The saturation field of a Heisenberg magnet on the infinite square–octagon lattice

Site i has spin sᵢ and spin vector Sᵢ (ħ = 1), for which its name also stands. Letters name the sites of a cell, subscripts give the cell's coordinates, and H is the sum of h over all translations. When −BΣᵢ Sᵢᶻ is added, the fully polarized state is a ground state exactly when B ≥ B*. Enclose B* for
  (a) h = a₀₀·b₀₀ + b₀₀·c₀₀ + c₀₀·d₀₀ + a₀₀·d₀₀ + a₁₀·c₀₀ + b₀₁·d₀₀, with all spins 3/2
  (b) h = a₀₀·b₀₀ + b₀₀·c₀₀ + c₀₀·d₀₀ + a₀₀·d₀₀ + a₁₀·c₀₀ + b₀₁·d₀₀, with all spins 1
  (c) h = 2a₀₀·b₀₀ + 2b₀₀·c₀₀ + 2c₀₀·d₀₀ + 2a₀₀·d₀₀ + 3a₁₀·c₀₀ + 3b₀₁·d₀₀, with all spins 1/2
  (d) h = a₀₀·b₀₀ + b₀₀·c₀₀ + c₀₀·d₀₀ + a₀₀·d₀₀ + 2a₁₀·c₀₀ + 2b₀₁·d₀₀, with all spins 1

(a) Put nᵢ = sᵢ − Sᵢᶻ ≥ 0 and let J be the couplings. Counted from the polarized state, the energy is Σ Jnᵢnⱼ + Σ (B − Σⱼ Jsⱼ)nᵢ plus the transverse exchange. With |A|² = A†A, that exchange is the cross part of W/2, where
  W = |a₀₀⁺ + b₀₀⁺|² + |b₀₀⁺ + c₀₀⁺|² + |c₀₀⁺ + d₀₀⁺|² + |a₀₀⁺ + d₀₀⁺|² + |c₀₀⁺ + a₁₀⁺|² + |d₀₀⁺ + b₀₁⁺|² + translates.
The rest of W is Σ κᵢSᵢ⁻Sᵢ⁺, and Sᵢ⁻Sᵢ⁺ = nᵢ(2sᵢ + 1 − nᵢ) ≤ 2sᵢnᵢ. Both W and Σ Jnᵢnⱼ are nonnegative and can be dropped. So no number of flips lowers the energy once B ≥ Σⱼ Jsⱼ + κᵢsᵢ at every site:
site | Σⱼ Jsⱼ | κᵢ | field
a | 9/2 | 1 + 1 + 1 = 3 | 9
b | 9/2 | 1 + 1 + 1 = 3 | 9
c | 9/2 | 1 + 1 + 1 = 3 | 9
d | 9/2 | 1 + 1 + 1 = 3 | 9
So B* ≤ 9.

One magnon, made by Σ uᵢSᵢ⁻, lowers the energy if B < Σ Jsᵢsⱼ(uᵢ − uⱼ)²/Σ sᵢuᵢ². With u = (1, −1, 1, −1), changing sign from cell to cell along x and y,
  B* ≥ [(27/2)·2²]/[6·1²] = 9. The bounds meet, so B* = 9.

(b) Now
  W = |a₀₀⁺ + b₀₀⁺|² + |b₀₀⁺ + c₀₀⁺|² + |c₀₀⁺ + d₀₀⁺|² + |a₀₀⁺ + d₀₀⁺|² + |c₀₀⁺ + a₁₀⁺|² + |d₀₀⁺ + b₀₁⁺|² + translates.
It is enough that B reach these fields:
site | Σⱼ Jsⱼ | κᵢ | field
a | 3 | 1 + 1 + 1 = 3 | 6
b | 3 | 1 + 1 + 1 = 3 | 6
c | 3 | 1 + 1 + 1 = 3 | 6
d | 3 | 1 + 1 + 1 = 3 | 6
So B* ≤ 6.

With u = (1, −1, 1, −1), changing sign from cell to cell along x and y,
  B* ≥ [6·2²]/[4·1²] = 6. The bounds meet, so B* = 6.

(c) Now
  W = 2|a₀₀⁺ + b₀₀⁺|² + 2|b₀₀⁺ + c₀₀⁺|² + 2|c₀₀⁺ + d₀₀⁺|² + 2|a₀₀⁺ + d₀₀⁺|² + 3|c₀₀⁺ + a₁₀⁺|² + 3|d₀₀⁺ + b₀₁⁺|² + translates.
It is enough that B reach these fields:
site | Σⱼ Jsⱼ | κᵢ | field
a | 7/2 | 2 + 2 + 3 = 7 | 7
b | 7/2 | 2 + 2 + 3 = 7 | 7
c | 7/2 | 2 + 2 + 3 = 7 | 7
d | 7/2 | 2 + 2 + 3 = 7 | 7
So B* ≤ 7.

With u = (1, −1, 1, −1), changing sign from cell to cell along x and y,
  B* ≥ [(7/2)·2²]/[2·1²] = 7. The bounds meet, so B* = 7.

(d) Now
  W = |a₀₀⁺ + b₀₀⁺|² + |b₀₀⁺ + c₀₀⁺|² + |c₀₀⁺ + d₀₀⁺|² + |a₀₀⁺ + d₀₀⁺|² + 2|c₀₀⁺ + a₁₀⁺|² + 2|d₀₀⁺ + b₀₁⁺|² + translates.
It is enough that B reach these fields:
site | Σⱼ Jsⱼ | κᵢ | field
a | 4 | 1 + 1 + 2 = 4 | 8
b | 4 | 1 + 1 + 2 = 4 | 8
c | 4 | 1 + 1 + 2 = 4 | 8
d | 4 | 1 + 1 + 2 = 4 | 8
So B* ≤ 8.

With u = (1, −1, 1, −1), changing sign from cell to cell along x and y,
  B* ≥ [8·2²]/[4·1²] = 8. The bounds meet, so B* = 8.